Ground-state bootstrap of two coupled Kerr oscillators with two-photon driving

Bosonic modes a and b have, with no cut-off on the number of quanta,
  H = a†²a² − 4a†a − 0.25(a†² + a²) + b†²b² − 4b†b − 0.25(b†² + b²) − 0.5(a†b† + ab).
Bound its lowest eigenvalue E₀ on both sides.

Bounds, including derived ones, are rounded outwards (lower ones down, upper ones up). Widths and growth factors come from the printed numbers.

Means are taken in a ground state, averaged over (a, b) → (−a, −b), (a, b) → (b, a) and complex conjugation, so they are real. The equations of motion are
  [a, H] = 2a†a² − 0.5a† − 4a − 0.5b†
  [b, H] = 2b†b² − 0.5a† − 0.5b† − 4b
Stationarity, ⟨[O, H]⟩ = 0, gives
  O = a²: 4⟨a†a³⟩ − 6⟨a²⟩ − ⟨a†a⟩ − ⟨b†a⟩ − 0.5 = 0
  O = ab: 2⟨a†a²b⟩ + 2⟨b†ab²⟩ − 0.5⟨a†a⟩ − 8⟨ab⟩ − ⟨b†a⟩ − 0.5⟨b†b⟩ − 0.5 = 0
  O = b²: 4⟨b†b³⟩ − ⟨b†a⟩ − 6⟨b²⟩ − ⟨b†b⟩ − 0.5 = 0
No operator lowers the ground energy, so ⟨O†[H, O]⟩ ≥ 0:
  O = a: −2⟨a†²a²⟩ + 0.5⟨a²⟩ + 4⟨a†a⟩ + 0.5⟨ab⟩ ≥ 0
  O = a†: 2⟨a†²a²⟩ − 0.5⟨a²⟩ − 0.5⟨ab⟩ − 4 ≥ 0
  O = a†a: ⟨a²⟩ + 0.5⟨ab⟩ ≥ 0
  O = a†b: 2⟨a†²b†a²b⟩ − 2⟨a†b†²ab²⟩ + 0.5⟨a†a²b⟩ − 0.5⟨b†a²b⟩ + 0.5⟨a†ab²⟩ + 4⟨a†b†ab⟩ − 0.5⟨b†ab²⟩ − 2⟨b†²b²⟩ + ⟨ab⟩ + 0.5⟨b²⟩ ≥ 0

For a short certificate, H equals −16.4 + v†Gv, where the positive pivots of G's Gaussian elimination show that it is a sum of squares:
  v = (b², ab, a², b†b, b†a, a†b, a†a, 1), G = [0.147, 0.0112, 0.0368, 0, 0, −0.0714, 0.006, −0.25; 0.0112, 0.0233, 0.0112, 0.0714, −0.006, −0.0063, 0.0714, −0.5; 0.0368, 0.0112, 0.147, 0.0063, −0.0714, 0, 0, −0.25; 0, 0.0714, 0.0063, 0.853, −0.122, 0.1108, −0.07885, −2.4601; 0, −0.006, −0.0714, −0.122, 0.0672, −0.0368, 0.1108, 0.122; −0.0714, −0.0063, 0, 0.1108, −0.0368, 0.0672, −0.122, 0.122; 0.006, 0.0714, 0, −0.07885, 0.1108, −0.122, 0.853, −2.4601; −0.25, −0.5, −0.25, −2.4601, 0.122, 0.122, −2.4601, 16.4], pivots ≈ 0.15, 0.022, 0.13, 0.62, 0.0094, 0.0038, 0.047, 0.12
So E₀ ≥ −16.4.

By themselves, squares O†O with O above degree 2 add nothing, since their leading terms can't cancel. They count in the rows that impose both ⟨O†O⟩ ≥ 0 and ⟨O†[H, O]⟩ ≥ 0. The table has the least and greatest ⟨H⟩ that the constraints allow, for all O up to a degree, from exactly checked semidefinite duals. The width between them is relative to 2.53, the best upper bound's gain over the best coherent state, whose energy is about −12.5.

constraints | free moments | lower | upper | width | seconds
squares only | 15 | −15.29 | none | — | 0.03
both, degree 2 | 21 | −15.25 | −4.90 | 4.1 | 0.06
both, degree 3 | 44 | −15.100 | −13.59 | 0.60 | 0.2
both, degree 4 | 78 | −15.0377 | −14.78 | 0.10 | 2
both, degree 5 | 125 | −15.03310816 | −15.006 | 0.011 | 10

A trial state with 30 oscillator states a mode gives E₀ ≤ −15.03310815. With constraints left out at degree 4, each bound's distance from the opposite end of the best interval, [−15.03310816, −15.03310815], grows by the factor in brackets:

restriction | lower | upper
O above degree 2 only annihilates | −15.16 (×28) | −4.98 (×40)
O above degree 2 has at most one creation operator | −15.084 (×11) | −9.33 (×23)
no O above degree 2 mixes modes | −15.086 (×12) | −12.43 (×10)
⟨O†[H, O]⟩ ≥ 0 only to degree 3, stationarity kept | −15.0378 (×1.0) | −14.57 (×1.8)
⟨O†O⟩ only to degree 3 | −15.068 (×7.6) | −14.50 (×2.1)

With ⟨H⟩ at most the trial state's energy, the constraints bound other means, beside uncertified values.

mean of | certified at degree 4 | an optimum with squares only
a†a | [2.813, 2.830] | 2.84
a†²a² | [5.890, 5.973] | 5.86
a†² + a² | [3.476, 3.538] | 3.55
a†b + b†a | [4.212, 4.307] | 4.25
a†b† + ab | [5.120, 5.169] | 5.06
a†b†ab | [8.160, 8.250] | 8.22

The best coherent state, rounded to a = 1.6 and b = 1.6, gives E₀ ≤ −12.492. On the Fock states |2, 2⟩, |2, 4⟩, |3, 3⟩, |4, 2⟩, |4, 4⟩,
  H = [−12, −0.5√3, −1.5, −0.5√3, 0; −0.5√3, −10, 0, 0, −0.5√3; −1.5, 0, −12, 0, −2; −0.5√3, 0, 0, −10, −0.5√3; 0, −0.5√3, −2, −0.5√3, −8],
and the vector (0.91, 0.27, 1, 0.27, 0.4) gives E₀ ≤ −14.16. The ratio ⟨a†²a²⟩/⟨a†a⟩² is in [0.735, 0.755], so the number distribution is narrower than Poisson's. The covariance of a†a and b†b is positive, in [0.15, 0.34].